Three charges in a plane: finding a lower bound with a short, complete proof

Particles 1 and 2 move in the xy plane with masses 1 and 10 and charges −1 and −1, around a fixed particle 3 of charge 2. The distances of 1 and 2 from 3 are a and b, and from each other u. Throughout, ∇² stands for Σ∇ᵢ²/mᵢ and ∇f·∇g for Σ∇ᵢf·∇ᵢg/mᵢ, summed over the moving particles. E is the ground-state energy. In units with ħ = 1, in which the Coulomb energy of unit charges at unit distance is 1,
  H = −∇²/2 + V, with V = −2/a − 2/b + 1/u.
A large variational calculation gives E ≈ −82.0613 (computed), and the continuum starts at −80. The task is to prove a lower bound without a basis set.

The configurations are |a − b| ≤ u ≤ a + b. The cosines of the triangle's angles at 1, 2 and 3 are c₁ = (a² + u² − b²)/(2au), c₂ = (b² + u² − a²)/(2bu) and c = (a² + b² − u²)/(2ab). The lowest state is unique and has no nodes, so it is a function of a, b and u. With Δ = ∇²,
  |∇a|² = 1, |∇b|² = 1/10, |∇u|² = 11/10, ∇a·∇b = 0, ∇a·∇u = c₁, ∇b·∇u = c₂/10, Δa = 1/a, Δb = 1/(10b), Δu = 11/(10u).

The local energy of φ = exp(−S) is
  W = Hφ/φ = V + ΔS/2 − |∇S|²/2.
For any state ψ of this form, integration by parts gives ⟨ψ|H − W|ψ⟩ = ∫|∇ψ − ψ∇φ/φ|²/2 ≥ 0, so E ≥ inf W (Barta's inequality). Here S must be finite inside the region. It may have cusps, but no kink across a surface, which would add a delta function to W. To be checked by hand, the proof must be short, so allow at most 40 terms in the numerator of W minus a constant, as one fraction in a, b and u. Limits are for ε → 0⁺. Proved bounds are rounded outwards.

A beam search adds simple terms to S one at a time, within that limit, with constants sized from the variational calculation. At each step it keeps up to three forms of S, judged by their gap to the computed E and the length of the numerator, and in all it tries about 90. The steps below retrace the start of the winning form, and show in hindsight that all but the last fall short of the final bound. Each new term is compared with others that are picked afterwards, from those that do clearly worse, or from the best few of those that are too long for the search.

Start with S = αa + βb, for which
  W = (α − 4)/(2a) + (β − 40)/(20b) + 1/u − α²/2 − β²/20.
A search over simple configurations finds a few that bound inf W from above.
  At a = 0.05, b = ε, u = 0.05 + ε (particle 2 at 3, in line on opposite sides of 3), εW tends to C₁ = β/20 − 2, which must not be negative.
  At a = ε, b = 1/ε + ε, u = 1/ε (particle 1 at 3, particle 2 far away, in line on the same side of 3), εW tends to C₂ = α/2 − 2, which must not be negative.
  At a = 1/ε, b = 2/ε, u = 1/ε (both far away, in line on the same side of 3), W tends to W₁ = −α²/2 − β²/20.
So inf W ≤ W₁ + 70C₁ + 7C₂ = −α²/2 − β²/20 + 7α/2 + 7β/2 − 154 = −693/8 − (2α − 7)²/8 − (β − 35)²/20. Whatever the coefficients, that is at most −86.6.

Some candidates for a term γf, with all the coefficients optimized (computed):
  f | terms in the numerator | best γ | inf W
  ab/(a + b) | 16 | 1.5 | −85.1
  (a − b)²/(0.3 + a + b)² | 70 | no gain (meaning under about 1% of what is left to gain)
  au/(a + u) | 29 | no gain
Another candidate within the limit, ab/(a + b + u), does better at this step. But the winning form has f = ab/(a + b), for which Δf = (a − b)(a³ − 10b³)/(10ab(a + b)³), so that S = αa + βb + γab/(a + b).
The winning form has one more term, ln(0.2 + a), which raises inf W to about −83.6 (computed). But no short proof is found beyond this step, so stop here.
This step's optimum has α ≈ 3.20, β ≈ 38.5 and γ ≈ 1.46. To leave room to round the coefficients, aim for E ≥ −85.5.

Round the coefficients to fractions one at a time, optimizing the rest again. Repeat with larger denominators, and keep the shortest proof found. With S = 13a/4 + 77b/2 + 3ab/(2(a + b)),
  ∂S/∂a = 13/4 + 3b/(2(a + b)) − 3ab/(2(a + b)²) = (13a² + 26ab + 19b²)/(4(a + b)²)
  ∂S/∂b = 77/2 + 3a/(2(a + b)) − 3ab/(2(a + b)²) = (80a² + 154ab + 77b²)/(2(a + b)²)
  ∂S/∂u = 0
  ΔS = 13/(4a) + 77/(20b) + 3a/(20b(a + b)) + 3b/(2a(a + b)) − 9a/(20(a + b)²) − 9b/(2(a + b)²) + 33ab/(10(a + b)³)
Multiply W + 85.5 by D = 160abu(a + b)⁴, which is positive, one part at a time:
  D(V + 85.5) = 160a⁵b − 320a⁵u + 640a⁴b² − 1600a⁴bu + 960a³b³ − 3200a³b²u + 640a²b⁴ − 3200a²b³u + 160ab⁵ − 1600ab⁴u − 320b⁵u + 13680a⁵bu + 54720a⁴b²u + 82080a³b³u + 54720a²b⁴u + 13680ab⁵u
  DΔS/2 = 320a⁵u + 1492a⁴bu + 2876a³b²u + 2672a²b³u + 1348ab⁴u + 380b⁵u
  D|∇S|²/2 = 5abu(13a² + 26ab + 19b²)² + 2abu(80a² + 154ab + 77b²)²
    = 13645a⁵bu + 52660a⁴b²u + 77922a³b³u + 52372a²b⁴u + 13663ab⁵u
  N = D(W + 85.5) = 160a⁵b + 640a⁴b² − 108a⁴bu + 960a³b³ − 324a³b²u + 640a²b⁴ − 528a²b³u + 160ab⁵ − 252ab⁴u + 60b⁵u + 35a⁵bu + 2060a⁴b²u + 4158a³b³u + 2348a²b⁴u + 17ab⁵u
Take out squares, and factors that can't be negative in any configuration:
  N = b²(4a² + 6ab + 7bu)(4b − 5a)²/2 + 4ab(27a³ + 81a²b + 154ab² + 28b³)(a + b − u) + 52a⁵b + 158a⁴b² + 25a³b³ + a²b³u/2 + 4b⁵u + 35a⁵bu + 2060a⁴b²u + 4158a³b³u + 2348a²b⁴u + 17ab⁵u
In the final forms, every term is a product of squares and of factors that are nonnegative in the allowed ranges, so W ≥ −85.5 everywhere, and E ≥ −85.5.